Linear H₄³⁺ along a magnetic field of 4.7e7 T

Nuclei of charges 1, 1, 1 and 1 are fixed on the z axis at −0.75, −0.25, 0.25 and 0.75, at distances r₁, r₂, r₃ and r₄ from the electron. In atomic units the nonrelativistic electron has H = ½(p + A)² − 100 − 1/r₁ − 1/r₂ − 1/r₃ − 1/r₄, with A = 100(−y, x, 0), so B = 200, and the lowest Landau level is at 0. In the 3D continuum, enclose E, the lowest level with L_z = −1.

Bounds, including those on constants and percentages, are rounded outwards (lower ones down, upper ones up), as are the least and greatest depths. Gaps and percentages come from the printed numbers.

A share 0.14 of p²/2 holds the united charge's level n = 2 at −2/0.14, and lowers the Landau level by 200(1 − √0.86) ≈ 14.53, so E ≥ −28.9.

The Landau level n costs 200n. Let Vₙ(z) be the attraction's element between levels 0 and n. A unit charge at the origin has V₀ = 10·[(1 − 2ζ²)g + 2ζ]/2, with ζ = 10·|z| and g = √π exp(ζ²) erfc ζ. That peaks at ½√(100π) ≤ 8.87, where (Vₙ/V₀)² = 1/8, 3/64 and 25/1024 for n = 1, 2, 3, and falls as 1/|z| − 0.01/|z|³. On n ≥ 1, a computed matrix norm gives 1/r ≤ 0.73n√B, so the attraction uses at most 4·0.73/√200 ≤ 0.21 of those levels' cost. Completing the square on them puts E between the lowest levels of the 1D wells V₀ (of all the nuclei) and
  W = V₀ + Y/0.79,  Y = Σ Vₙχₙ over all n ≥ 1.
Freezing z gives χₙ = Vₙ/(200n), and Schur's test allows the smoothed χₙ = (200n + ½p_z²)⁻¹Vₙ. The table's Y is summed from unrounded Vₙ.
z | axial attraction | V₀ | V₁ | V₂ | frozen Y | smoothed Y
0 | 10.7 | 9.65 | 0.563 | 0.090 | 0.0016 | 0.0021
0.25 | ∞ | 13.7 | 3.24 | 1.9 | 0.069 | 0.051
0.5 | 10.1 | 9.14 | 0.551 | 0.090 | 0.0015 | 0.0020
0.75 | ∞ | 12.4 | 3.19 | 1.9 | 0.067 | 0.050
0.775 | 43.5 | 11.9 | 2.82 | 1.6 | 0.050 | 0.040
0.8 | 23.4 | 11.1 | 2.21 | 1.1 | 0.029 | 0.026
0.85 | 13.2 | 9.36 | 1.26 | 0.47 | 0.0086 | 0.0096
0.95 | 7.85 | 6.97 | 0.446 | 0.092 | 0.0010 | 0.0013
1.25 | 4.17 | 4.08 | 0.0577 | 0.0031 | 1.7e-5 | 1.9e-5
2.75 | 1.52 | 1.52 | 0.00175 | 6.0e-6 | 1.5e-8 | 1.5e-8

The nodes of u″ = −q²u, q² = 2(depth + ε), count the levels below ε. Take ε = −10.9 with the frozen W's greatest depth in each step, and ε = −9.3 with V₀'s least. Start from u′(0) = 0, by symmetry, and carry q and u′/u unrounded.
z | greatest | q | final u′/u | least | q | final u′/u
0 to 0.11 | 10.6 | 0.775i | 0.0658 | 9.65 | 0.837 | −0.0772
0.11 to 0.17 | 11.9 | 1.41 | −0.0542 | 10.4 | 1.48 | −0.211
0.17 to 0.22 | 13.3 | 2.19 | −0.296 | 11.7 | 2.19 | −0.456
0.22 to 0.29 | 13.8 | 2.41 | −0.721 | 12.8 | 2.65 | −0.984
0.29 to 0.34 | 13 | 2.05 | −0.967 | 11.3 | 2.00 | −1.25
0.34 to 0.41 | 11.4 | 1.00 | −1.11 | 9.89 | 1.09 | −1.46
0.41 to 0.57 | 9.91 | 1.41i | −0.970 | 9.11 | 0.616i | −1.82
0.57 to 0.69 | 11.4 | 1.00 | −1.24 | 9.29 | 0.141i | −2.32
0.69 to 0.8 | 12.6 | 1.84 | −1.87 | 11 | 1.84 | −3.64
0.8 to 0.92 | 11.2 | 0.775 | −2.51 | 7.54 | 1.88i | −5.66
Beyond 0.92 the depths 7.57 and 0 add a node if u′/u < −2.58 and −4.31. With 0 and 1 nodes in z > 0, −10.9 ≤ E ≤ −9.3.

With fine steps, and χ₁ to χ_N smoothed and used in the trial f(z)(|0⟩ + Σχₙ|n⟩):
N | lower | upper | gap/binding | seconds
0 | −10.088 | −10.066 | 0.22% | 0.7
1 | −10.0860 | −10.0781 | 0.078% | 0.7
3 | −10.0857 | −10.0800 | 0.057% | 0.7
10 | −10.0856 | −10.0803 | 0.053% | 0.7
40 | −10.0856 | −10.0803 | 0.053% | 0.7
Relative gaps use the electron's binding energy at the best upper bound, 10.0803, or about 274 eV. The adiabatic approximation, which keeps V₀ alone, has its level between −10.0670 and −10.0665. So the fine steps account for a gap of at most 0.0050%, and that approximation misses between 0.13% and 0.19% of the binding. The binding energy is overstated 2.9 times by the shared kinetic energy.

The adiabatic state has ⟨V₀⟩ ≈ 10.8 and √⟨z²⟩ ≈ 0.435 (uncertified), and rms distance from the axis √(4/200) ≈ 0.141.

At spacing R the nuclei repel with (13/3)/R:
R | E from | to | total from | to
0.125 | −17.087 | −17.052 | 17.579 | 17.615
0.25 | −13.942 | −13.927 | 3.391 | 3.407
0.375 | −11.688 | −11.679 | −0.133 | −0.123
0.5 | −10.086 | −10.080 | −1.420 | −1.413
0.75 | −8.015 | −8.010 | −2.238 | −2.232
1 | −6.764 | −6.761 | −2.431 | −2.427
2 | −4.746 | −4.743 | −2.580 | −2.576
These points don't bracket a minimum. A lone H with L_z = −1 has its lowest level between −3.348 and −3.346, below every total here.